Closed walks for free fermions on an infinite decorated chain of three sites per cell

Each site has one fermion mode, and the number of particles is free. H is the sum of h over all shifts of the site numbers by multiples of 3. Enclose the ground-state energy per cell, e₀, for
  (a) h = (−c₁†c₂ − c₁†c₃ − c₂†c₅ − c₂†c₆ − c₃†c₄ − c₃†c₆ + h.c.) + 2c₁†c₁ + c₂†c₂ + c₃†c₃
  (b) h = (−c₁†c₂ − c₁†c₃ + c₂†c₅ − c₂†c₆ + c₃†c₄ − c₃†c₆ + h.c.)
  (c) h = (c₁†c₂ − 2c₁†c₃ − 2c₂†c₅ − c₂†c₆ + c₃†c₄ − c₃†c₆ + h.c.)

Bounds, including intermediate ones, are rounded outwards (lower ones down, upper ones up). Percentages come from the rounded numbers as printed.

(a) Let T be the one-particle matrix, with traces per cell. Filling its negative levels gives e₀ = (tr T − S)/2, with S = tr |T|. S is bounded through the traces of powers of T, which are sums over closed walks. Here tr T = 4. Applied to each site's unit vector, T, T² and T³ give the nonzero amplitudes (with × marking repeats)
  site 1: {−1 ×3, 2}, {−3, −2 ×2, 1 ×5, 2 ×2, 7}, {−15, −12, −10, −3, −2 ×3, −1 ×2, 1 ×3, 2, 3, 5, 6, 21}
  site 2: {−1 ×4, 1}, {−3, −2 ×3, 1 ×5, 2 ×2, 3, 5}, {−15 ×2, −12 ×2, −3, −2 ×2, −1 ×4, 1, 2 ×2, 3, 5 ×2, 7, 14}
  site 3: {−1 ×5, 1}, {−2 ×3, −1 ×2, 1 ×4, 2 ×2, 3, 6}, {−15, −12, −10 ×3, −3 ×2, −2, −1 ×4, 2, 5, 6, 7, 14}
Their squared norms add up to tr T² = 7 + 5 + 6 = 18, tr T⁴ = 79 + 68 + 71 = 218 and tr T⁶ = 1010 + 1072 + 1005 = 3087. By Hölder's inequality, √((tr T²)³/tr T⁴) ≤ S ≤ √(n tr T²) for n sites. That is √(18³/218) ≤ S ≤ √(3·18), or 5.1722 ≤ S ≤ 7.3485.

By the rows' sums of absolute values, every level has a size x between 0 and 6. Sum over the levels a polynomial that is nonnegative there, and whose only odd power is x:
  (x − 2)²(6 − x)(x + 10) = −x⁴ + 72x² − 256x + 240, so S ≤ (−218 + 72·18 + 240·3)/256 = 899/128 ≤ 7.0235
  (x² − 5x + 5)²(x² + 10x + 30) = x⁶ − 35x⁴ + 575x² − 1250x + 750, so S ≤ (3087 − 35·218 + 575·18 + 750·3)/1250 = 6.4456
Finally, e₀ = (4 − S)/2.

Hence −1.2228 ≤ e₀ ≤ −0.5861, a gap of 25% of the upper bound's depth below the spectrum's mean (at 2). A grid of wavevectors gives −1.031 (uncertified).

(b) Here tr T = 0. Applied to each site's unit vector, T, T² and T³ give the nonzero amplitudes
  site 1: {−1 ×2, 1}, {−1 ×6, 1, 2, 3}, {−7, −6, −2 ×3, −1 ×3, 1 ×3, 2 ×4, 7}
  site 2: {−1 ×2, 1 ×2}, {−1 ×3, 1 ×3, 4}, {−6 ×2, −1 ×4, 1 ×8, 5 ×2}
  site 3: {−1 ×4, 1}, {−1 ×5, 1 ×4, 2, 5}, {−9 ×2, −7, −6, −2, −1 ×5, 1 ×3, 2, 3 ×2, 4, 7}
So tr T² = 3 + 4 + 5 = 12, tr T⁴ = 20 + 22 + 38 = 80 and tr T⁶ = 168 + 134 + 346 = 648. By Hölder's inequality, √(12³/80) ≤ S ≤ √(3·12), or 4.6475 ≤ S ≤ 6.

Now x ≤ 5:
  (x − 2)²(5 − x)(x + 9) = −x⁴ + 57x² − 196x + 180, so S ≤ (−80 + 57·12 + 180·3)/196 = 286/49 ≤ 5.8368
  (x² − 4x + 3)²(x² + 8x + 19) = x⁶ − 23x⁴ + 235x² − 384x + 171, so S ≤ (648 − 23·80 + 235·12 + 171·3)/384 = 2141/384 ≤ 5.5756
  x(2x − 5)²(5 − x)(8x² + 80x + 225) = −32x⁶ + 1300x⁴ − 18125x² + 28125x, so S ≥ (32·648 − 1300·80 + 18125·12)/28125 ≥ 4.7728
Finally, e₀ = −S/2.

Hence −2.7878 ≤ e₀ ≤ −2.3864, a gap of 17% of the upper bound's depth below the spectrum's mean (at 0). A grid of wavevectors gives −2.624.

(c) Here tr T = 0. Applied to each site's unit vector, T, T² and T³ give the nonzero amplitudes
  site 1: {−2, 1 ×2}, {−2 ×3, −1 ×3, 1, 2, 6}, {−17, −5 ×2, −4, −2 ×2, 1 ×5, 3, 4 ×2, 5, 9, 13}
  site 2: {−2 ×2, −1, 1}, {−2, −1, 1 ×2, 3, 4 ×2, 10}, {−31 ×2, −15, −8 ×2, −7, −3, −2 ×2, −1 ×4, 1, 2, 3, 4, 9}
  site 3: {−2, −1 ×3, 1}, {−2 ×2, −1 ×2, 1 ×5, 2, 3, 8}, {−17, −15 ×3, −7, −4, −3, −1 ×4, 1 ×2, 2, 3 ×2, 5, 8, 13}
So tr T² = 6 + 10 + 8 = 24, tr T⁴ = 56 + 148 + 92 = 296 and tr T⁶ = 684 + 2456 + 1324 = 4464. By Hölder's inequality, √(24³/296) ≤ S ≤ √(3·24), or 6.8339 ≤ S ≤ 8.4853.

Now x ≤ 6:
  (2x − 5)²(6 − x)(x + 11) = −4x⁴ + 339x² − 1445x + 1650, so S ≤ (−4·296 + 339·24 + 1650·3)/1445 ≤ 8.2367
  (x² − 6x + 8)²(x² + 12x + 44) = x⁶ − 48x⁴ + 1200x² − 3456x + 2816, so S ≤ (4464 − 48·296 + 1200·24 + 2816·3)/3456 = 191/24 ≤ 7.9584
Finally, e₀ = −S/2.

Hence −3.9792 ≤ e₀ ≤ −3.4169, a gap of 16% of the upper bound's depth below the spectrum's mean (at 0). A grid of wavevectors gives −3.903.